Sharing out the kinetic energy in H₆⁵⁺ as a flat double fork

Nucleus 1 (charge 1) is at (0,0,0.72); nucleus 2 (charge 1) is at (0,0,−0.72); nuclei 3,4 (charge 1) are at height z = 1.92, 0.6 from the z axis, at azimuths 0° and 180°; nuclei 5,6 (charge 1) are at height z = −1.92, 0.6 from the z axis, at azimuths 0° and 180°. They are held fixed. An electron in ℝ³, at distances r₁, …, r₆ from them, has H = −½Δ − 1/r₁ − … − 1/r₆ in atomic units. How well do fragments of fewer than 6 nuclei bound its ground energy E from below?

Bounds are rounded outwards (lower ones down, upper ones up). Gaps, and the percentages of them closed, come from the printed bounds.

The point group D₂h makes the sites within {1,2} and {3–6} equivalent. The distances are
site | to 1 | to 2 | to 3 | to 4 | to 5 | to 6
1 | 0 | 1.44 | 1.34 | 1.34 | 2.71 | 2.71
3 | 1.34 | 2.71 | 0 | 1.2 | 3.84 | 4.02

If H is an average of Hamiltonians with charges on fewer sites, E is at least the average of their ground energies, since H's ground state is a trial state for each of these fragments. If each fragment's weight is shared among its images under D₂h, it's enough to match the total charges 2 on {1,2} and 4 on {3–6}. Single atoms do best with charge 6 each and the weights 1/3 and 2/3, which gives E ≥ −18. For more sites, a search with linear programs picks weights, and charges in steps of 0.5. Beyond pairs it skips some sets of sites, favouring the most spread out. Pairs are certified in spheroidal coordinates, larger fragments by Birman–Schwinger.

With nearest-neighbour pairs:
−½Δ − 3/r₁ − 3/r₃ (sites 1.34 apart) ≥ −7.145, weight 2/3
−½Δ − 3/r₃ − 3/r₄ (sites 1.2 apart) ≥ −7.520, weight 1/3
The charges add up: (2/3)(3) = 2 on {1,2}; (2/3)(3) + (1/3)(6) = 4 on {3–6}. So E ≥ −(2/3)(7.145) − (1/3)(7.520) ≥ −7.270.

With all pairs:
−½Δ − 3/r₁ − 3/r₅ (sites 2.71 apart) ≥ −5.630, weight 2/3
−½Δ − 3/r₃ − 3/r₆ (sites 4.02 apart) ≥ −5.248, weight 1/3
The charges add up: (2/3)(3) = 2 on {1,2}; (2/3)(3) + (1/3)(6) = 4 on {3–6}. So E ≥ −(2/3)(5.630) − (1/3)(5.248) ≥ −5.503.

With triples:
−½Δ − 2/r₁ − 2.5/r₂ − 2.5/r₃ (sites 1.44, 1.34, 2.71 apart) ≥ −6.000, weight 1/14
−½Δ − 1.5/r₁ − 1.5/r₃ − 2/r₆ (sites 1.34, 2.71, 4.02 apart) ≥ −3.116, weight 5/14
−½Δ − 2/r₁ − 2/r₃ − 2.5/r₆ ≥ −4.644, weight 4/7
The charges add up: (1/14)(4.5) + (5/14)(1.5) + (4/7)(2) = 2 on {1,2}; (1/14)(2.5) + (5/14)(3.5) + (4/7)(4.5) = 4 on {3–6}. So E ≥ −(1/14)(6.000) − (5/14)(3.116) − (4/7)(4.644) ≥ −4.196.

With quadruples:
−½Δ − 1.5/r₁ − 1.5/r₂ − 1.5/r₃ − 1.5/r₆ (sites 1.44, 1.34, 2.71, 2.71, 1.34, 4.02 apart) ≥ −4.035, weight 1/3
−½Δ − 1.5/r₁ − 1.5/r₃ − 1.5/r₅ − 1.5/r₆ (sites 1.34, 2.71, 2.71, 3.84, 4.02, 1.2 apart) ≥ −3.596, weight 2/3
The charges add up: (1/3)(3) + (2/3)(1.5) = 2 on {1,2}; (1/3)(3) + (2/3)(4.5) = 4 on {3–6}. So E ≥ −(1/3)(4.035) − (2/3)(3.596) ≥ −3.743.

All 6 nuclei together, with 16 Sturmian shells each, give −3.4565 ≤ E ≤ −3.4533 in 2.5 s. Gaps are measured from −3.4533.
fragments | site sets tried | lower | gap/(−E) | previous gap closed | added time
atoms | 2 | −18 | 421% | – | –
nearest-neighbour pairs | 2 | −7.270 | 111% | 74% | 0.1 s
all pairs | 6 | −5.503 | 59% | 46% | 0.3 s
triples | 5 | −4.196 | 22% | 64% | 11 s
quadruples | 5 | −3.743 | 8.4% | 61% | 11 s

By weight, the chosen pairs are 3.15 apart, against 2.38 over all 15 pairs. Searching again without one pair and its equivalents takes −5.503 to −5.808 for {1,5} and −5.515 for {3,6}. The pair bound lets each fragment choose its own state, with these uncertified moments:
state | ⟨−½Δ⟩ | ⟨1/r⟩ at 1,2 | ⟨1/r⟩ at 3–6
{1,5}, charges 3, 3 | 4.39 | 1.67 | 1.67
{3,6}, charges 3, 3 | 4.49 | – | 1.62
all 6 | 0.91 | 0.980 | 0.602
On average they pay 4.42 of kinetic energy for 9.92 of attraction, where the real state pays 0.91 for 4.4.

The nuclei repel by at least 7.837, so the −7.270 from nearest-neighbour pairs, unlike the atoms' bound, puts this geometry above −0.5, the energy of hydrogen and 5 distant bare nuclei.